Sum-rule bounds on the Van Vleck susceptibility of H₃PS

H₃PS has P–S in that order along the threefold axis z, and one H in the yz plane. It has P–H = 1.43 Å, P–S = 1.95 Å and ∠HPS = 119°. Ĥ is the Coulomb Hamiltonian of 6 electrons (28 more are frozen) in 6 orbitals: 9a₁² 4e⁴ of Hartree–Fock (RHF) in aug-cc-pVDZ, and the 3 virtual combinations spanning their coupled response to a magnetic field along x. Its rounded integrals define a finite-basis problem, not the continuum one. Energies are in Eh, with totals counted from E(RHF) = −740.012 Eh. The Fock levels are 9a₁ −0.503 (61% on S), 4e −0.350 (90% on S), v₁ 0.209, v₂ 0.276 and v₃ 0.292. Percentages are uncertified weights of orbitals on sets of like atoms and, below, of vectors in excitations i → a of the RHF determinant (only the largest are listed).

ψ is the lowest of 95 ¹A′ states (in Cs). An excited state n, at ω above it, has strength s = |⟨n|L_x|ψ⟩|², with the electrons' angular momentum taken about the centre of nuclear charge. Bound ξ_xx = ½Σs/ω in atomic units, from the sums m_k = Σsωᵏ, which are expectation values in ψ, and a sharp floor under ω. Bounds are rounded outwards. Widths are taken from the printed bounds; other table entries, intermediate steps and diagnostics use unrounded values.

L_x takes ψ into 94 excited ¹A′ states, as 33% 4e → v₁, 29% 4e → v₃ and 21% 4e → v₂. The lowest (90% 4e → v₁) has ω ≥ Δ = 0.344. Both ψ and Δ come from an untimed diagonalization, and are then verified. The sums are m₀ = 7.65548, m₁ = 3.50702, m₂ = 1.65815 and m₃ = 0.810135. Putting every ω at Δ gives Unsöld's ξ_xx ≤ ½m₀/Δ = 3.8277/0.344 ≈ 11.2. The mean is a₁ = m₁/m₀ = 0.45811, so by convexity ξ_xx ≥ 3.8277/0.45811 ≈ 8.35. With the variance b₁² = m₂/m₀ − a₁² ≈ 0.00673, the worst case is a 2×2 matrix with elements a₁, b₁ and a* that has one level at Δ. That needs a* = 0.344 + 0.00673/(0.45811 − 0.344) ≈ 0.4030, so ξ_xx ≤ 3.8277/(0.45811 − 0.00673/0.4030) ≈ 8.68. From m₃ the true element is a₂ ≈ 0.5220, and 3.8277/(0.45811 − 0.00673/0.5220) ≈ 8.597 is a lower bound again. In general the sums through m_2k fix k Lanczos steps, and ξ_xx = ½m₀/(a₁ − b₁²/(a₂ − b₂²/…)). As the derivatives of 1/ω alternate in sign, this is too low when cut off after a_k (Gauss), and too high when closed by the a* that puts a pole at Δ (Radau):
k | a_k | b_k | a* | ξ_xx ≥ | ≤ | width/middle
1 | 0.4581 | 0.08206 | 0.4030 | 8.35 | 8.68 | 3.9%
2 | 0.5220 | 0.1806 | 0.6181 | 8.597 | 8.626 | 0.34%
3 | 0.8118 | 0.2573 | 0.6857 | 8.6185 | 8.6217 | 0.037%
4 | 1.140 | 0.4835 | 0.8585 | 8.62028 | 8.62090 | 0.0072%

The 4 steps take 0.5 ms. At k = 2, Gauss puts the rounded strengths 5.216 at 0.402 and 2.439 at 0.578, and Radau 2.029 at 0.344, 5.414 at 0.489 and 0.212 at 0.765. The uncertified spectrum's main lines are 1.59 at 0.345 (90% 4e → v₁), 1.95 at 0.425 (43% 4e → v₃) and 2.01 at 0.488 (78% 9a₁ → v₁). Radau's pole at Δ gives 34% of its bound, and the real level 27% of ξ_xx. The upper side has 18% of the unrounded slack.

For comparison, coupled Hartree–Fock with all electrons and all of aug-cc-pVDZ gives ξ_xx = 20.5 (uncertified).

Changing P–S from 1.95 Å, with new orbitals:
P–S | Δ | m₀ | a₁ | b₁ | ξ_xx at k = 1 | at k = 4
2.30 Å | 0.282 | 7.824 | 0.4384 | 0.110 | [8.92, 9.68] | [9.63674, 9.63758]
2.60 Å | 0.088 | 6.081 | 0.4013 | 0.203 | [7.57, 14.23] | [14.079, 14.100]

So ξ_xx rises at each step from 1.95 Å to 2.60 Å.